Quantum energy of scalar vibrations on the bilayer triangular lattice with two types of bond at T = 1/10

The infinite bilayer triangular lattice has sites A and B in each cell (r₁,r₂). With a bare letter meaning cell 0, the bonds of type 1 are the translates of A–A(1,0), A–A(0,1), A–A(1,−1) and A–B; those of type 2 are the translates of B–B(1,0), B–B(0,1) and B–B(1,−1). Each site has one displacement u, with mass 1. Bonds have energy ½κ(u − u′)², with κ = 2 on type 1 and 1 on type 2. With ħ and Boltzmann's constant 1, bound W, the excess of the quantum over the classical mean energy per mode.

Bounds are rounded outwards (lower ones down, upper ones up), and the gaps between them come from the printed numbers.

W is the mean of g = T(y coth y − 1), y = 5√x, over the eigenvalues x = ω² of D, the matrix of force constants. As a sum of 2Tx/(x + ν²) over Matsubara frequencies ν, g(x) has derivatives of alternating sign. The absolute entries of D map the site weights (4, 1) to (106, 22), at most 53/2 times as much, so x ≤ 53/2.

Summing the squares in a row of Dᵏ gives the diagonal of D²ᵏ.
At A, D²: 14² + 7×2² = 224; D⁴: 224² + 6×48² + 44² + 6×8² + 6×6² + 6×4² = 66632; D⁶: 3800² + 6×980² + 836² + 6×288² + 6×176² + 6×120² + 6×28² + 12×24² + 6×14² + 6×8² = 21684392.
At B, D²: 8² + 2² + 6×1² = 74; D⁴: 74² + 44² + 6×14² + 6×6² + 6×2² + 6×1² = 8834; D⁶: 836² + 764² + 6×176² + 6×175² + 6×42² + 6×28² + 6×18² + 6×14² + 12×3² + 6×1² = 1670720; D⁸: 15344² + 8834² + 6×3922² + 6×2268² + 6×1124² + 6×712² + 6×472² + 6×270² + 12×90² + 12×80² + 6×30² + 6×20² + 6×6² + 12×4² + 6×1² = 449211578.

For k = 0, 1, …, the moments mₖ = ⟨xᵏ⟩ begin 1, 11, 149, 2282, 37733, 654116, 11677556, 212448968. The means of (53/2 − x)xᵏ begin 31/2, 285/2, 3333/2, 22740, 691617/2, 5656518.

A Gauss, Radau or Lobatto rule replaces the spectrum by a few weighted nodes with the same moments up to order K, fixing none, one or both ends of x's range as nodes. The others are the roots of a polynomial that is orthogonal under the weight which vanishes at those ends. The rule integrates a Hermite interpolant of g, whose remainder has one sign, so rules with a node at 0 give lower bounds and the others upper bounds.
K = 1: Lobatto gives (31/53) g(0) + (22/53) g(53/2), so W ≥ 1.026.
   Gauss gives g(11), so W ≤ 1.559.
K = 2: Radau gives (28/149) g(0) + (121/149) g(149/11), so W ≥ 1.413.
   Radau gives (961/1073) g(285/31) + (112/1073) g(53/2) ≈ 1.2682 + 0.2582, so W ≤ 1.527.
K = 3: Lobatto gives 0.1251 g(0) + 0.8230 g(1111/95) + 0.05189 g(53/2) ≈ 0 + 1.325 + 0.128, so W ≥ 1.453.
   Gauss, from the roots of 28x² − 643x + 2901, gives 0.5454 g(6.169) + 0.4546 g(16.80) ≈ 0.623 + 0.886, so W ≤ 1.509.
K = 4: Radau, from the roots of 967x² − 25015x + 138231, gives 0.05172 g(0) + 0.60236 g(7.9999) + 0.3459 g(17.87) ≈ 0 + 0.7916 + 0.6965, so W ≥ 1.488.
   Radau, from the roots of 7366x² − 153325x + 617637, gives 0.4588 g(5.461) + 0.52467 g(15.354) + 0.01656 g(53/2) ≈ 0.4902 + 0.9755 + 0.0410, so W ≤ 1.507.
K = 5: Lobatto, from the roots of 205879x² − 5058445x + 26303229, gives 0.04299 g(0) + 0.5626 g(7.472) + 0.388850 g(17.0975) + 0.005577 g(53/2) ≈ 0 + 0.7127 + 0.7650 + 0.0138, so W ≥ 1.491.
   Gauss, from the roots of 2383x³ − 74779x² + 642258x − 1360773, gives 0.1864 g(3.171) + 0.52958 g(9.7593) + 0.28405 g(18.449) ≈ 0.1473 + 0.7742 + 0.5816, so W ≤ 1.504.

Gaps are relative to the last row's midpoint, W ≈ 1.50, and some odd K are skipped.
K | W ≥ | W ≤ | gap/W
6 | 1.4966 | 1.5027 | 0.41%
7 | 1.4976 | 1.5019 | 0.29%
8 | 1.4991 | 1.5017 | 0.17%
10 | 1.5000 | 1.5012 | 0.080%
12 | 1.50040 | 1.50100 | 0.040%
14 | 1.50058 | 1.50090 | 0.021%
16 | 1.50066 | 1.50084 | 0.012%
18 | 1.500712 | 1.500807 | 0.0063%
20 | 1.500736 | 1.500790 | 0.0036%
These rules and 20 exact moments took 0.2 s. The Wigner–Kirkwood series begins 55/6 − 3725/18 + 203750/27 − 117915625/378 ≈ −304598, with growing terms. At K = 8, knowing only x ≤ 53 gives W ≤ 1.5018, and having no ceiling W ≤ 1.5019, which multiply the gap by 1.0 and 1.1.

The derivatives of √x and ln x alternate too, so the K = 20 rules put the zero-point energy per mode at 1.60044 ≤ ⟨ω⟩/2 ≤ 1.60076. For the classical free energy T⟨ln(ω/T)⟩ they give only the upper bound 0.3418, since the lower rule has a node at ω = 0.